The best order of 4 unequal ions in a linear harmonic trap

4 classical particles move on the x axis: 1 of kind A (charge q = 1, trap energy 0.5x²), 1 of kind B (charge q = 2, trap energy x²), 1 of kind C (charge q = 4, trap energy 2x²) and 1 of kind D (charge q = 9, trap energy 4.5x²). A pair at distance r adds qq′/r. Find the order in the ground state, and enclose its energy E₀.

Bounds, including the cost of other orders, are rounded outwards (lower ones down, upper ones up), and the closest rival's energy down and its slack up. Percentages come from the printed bounds.

Clusters first. Write each trap energy as kx²/2. The k total 16, so Lagrange's identity bounds the trap energy below by Σ_pairs kk′r²/32, and each pair can be minimized alone.
pair | number | energy | best r | minimum
AB | 1 | (1/16)r² + 2/r | 2.52 | 1.1906
AC | 1 | (1/8)r² + 4/r | 2.52 | 2.3811
AD | 1 | (9/32)r² + 9/r | 2.52 | 5.3575
BC | 1 | (1/4)r² + 8/r | 2.52 | 4.7622
BD | 1 | (9/16)r² + 18/r | 2.52 | 10.7150
CD | 1 | (9/8)r² + 36/r | 2.52 | 21.4299
So E₀ ≥ 45.83. The sum of a triple's three such pair energies has the minimum (certified as below) ACB 8.918 (×1), ADB 17.945 (×1), ADC 30.425 (×1), BDC 39.312 (×1). Each pair lies in 2 triples, and dividing the total by 2 gives E₀ ≥ 48.30.

In a fixed order each pair energy is convex in x′ − x, so it lies above its tangent at trial positions, a constant force qq′/r². The particles then decouple. With G the net force on one from the others, minimizing kx²/2 − Gx gives E ≥ E_trial − Σ (kx − G)²/(2k) for that whole order. Take ACDB at −3, −1.6, 0.5, 2.5. For each later particle, a row gives the distance, the pair energy and the force on that particle.
A₁ | 1.4, 2.857, 2.041 | 3.5, 2.571, 0.735 | 5.5, 0.364, 0.066
C₂ | 2.1, 17.143, 8.163 | 4.1, 1.951, 0.476
D₃ | 2, 9, 4.5
particle | G | kx | slack
A₁ | −2.842 | −3 | 0.0125
C₂ | −6.598 | −6.4 | 0.00490
D₃ | 4.398 | 4.5 | 0.000578
B₄ | 5.042 | 5 | 0.000441
The rows' pair energies sum to 5.792 + 19.094 + 9, and the trap adds 16.995. The minimum for ACDB is therefore in [50.862, 50.882].

trial for ACDB | lower | upper | gap/E₀
equal spacing 1.8 from −3.1, matched to the equilibrium | 46.9 | 52.0 | 10%
equilibrium rounded to 0.1 | 50.862 | 50.882 | 0.039%
equilibrium rounded to 0.01 | 50.87726 | 50.87762 | 0.00071%
equilibrium rounded to 0.001 | 50.877505 | 50.877524 | 3.7×10⁻⁵%
Measured from the final upper bound, the cluster bounds leave 9.9% and 5.1%.

The closest rival, ABDC, taken at −3.03, −1.98, −0.13, 2.05, has the unbalanced forces −0.009, 0.022, −0.076, 0.023, so it can't go below its energy less its slack, 51.016 − 0.001 = 51.015. Certifying all 12 orders (up to reflection) at their equilibria, in interval arithmetic, took 0.01 s.
rank | order | spacings | E, at least
1 | ACDB | 1.36, 2.10, 2.01 | 50.877519
2 | ABDC | 1.05, 1.85, 2.18 | 51.015
3 | BADC | 0.96, 1.58, 2.18 | 51.210
4 | ADCB | 1.92, 2.06, 1.45 | 51.271
5 | BDAC | 2.00, 1.51, 1.14 | 51.473
6 | ADBC | 1.92, 1.71, 1.32 | 51.846
7 | ABCD | 1.01, 1.31, 2.03 | 52.40
8 | BACD | 0.90, 1.08, 2.03 | 52.66
9 | ACBD | 1.33, 1.26, 1.69 | 52.67
10 | BCAD | 1.42, 1.06, 1.47 | 52.73
11 | CBAD | 1.26, 0.78, 1.43 | 53.51
12 | CABD | 1.05, 0.78, 1.66 | 53.53
The first equilibrium's energy is at most 50.877520. So 50.877519 ≤ E₀ ≤ 50.877520, and the ground state is ACDB. Any inequivalent order costs at least 0.13 more, about 0.26% of E₀.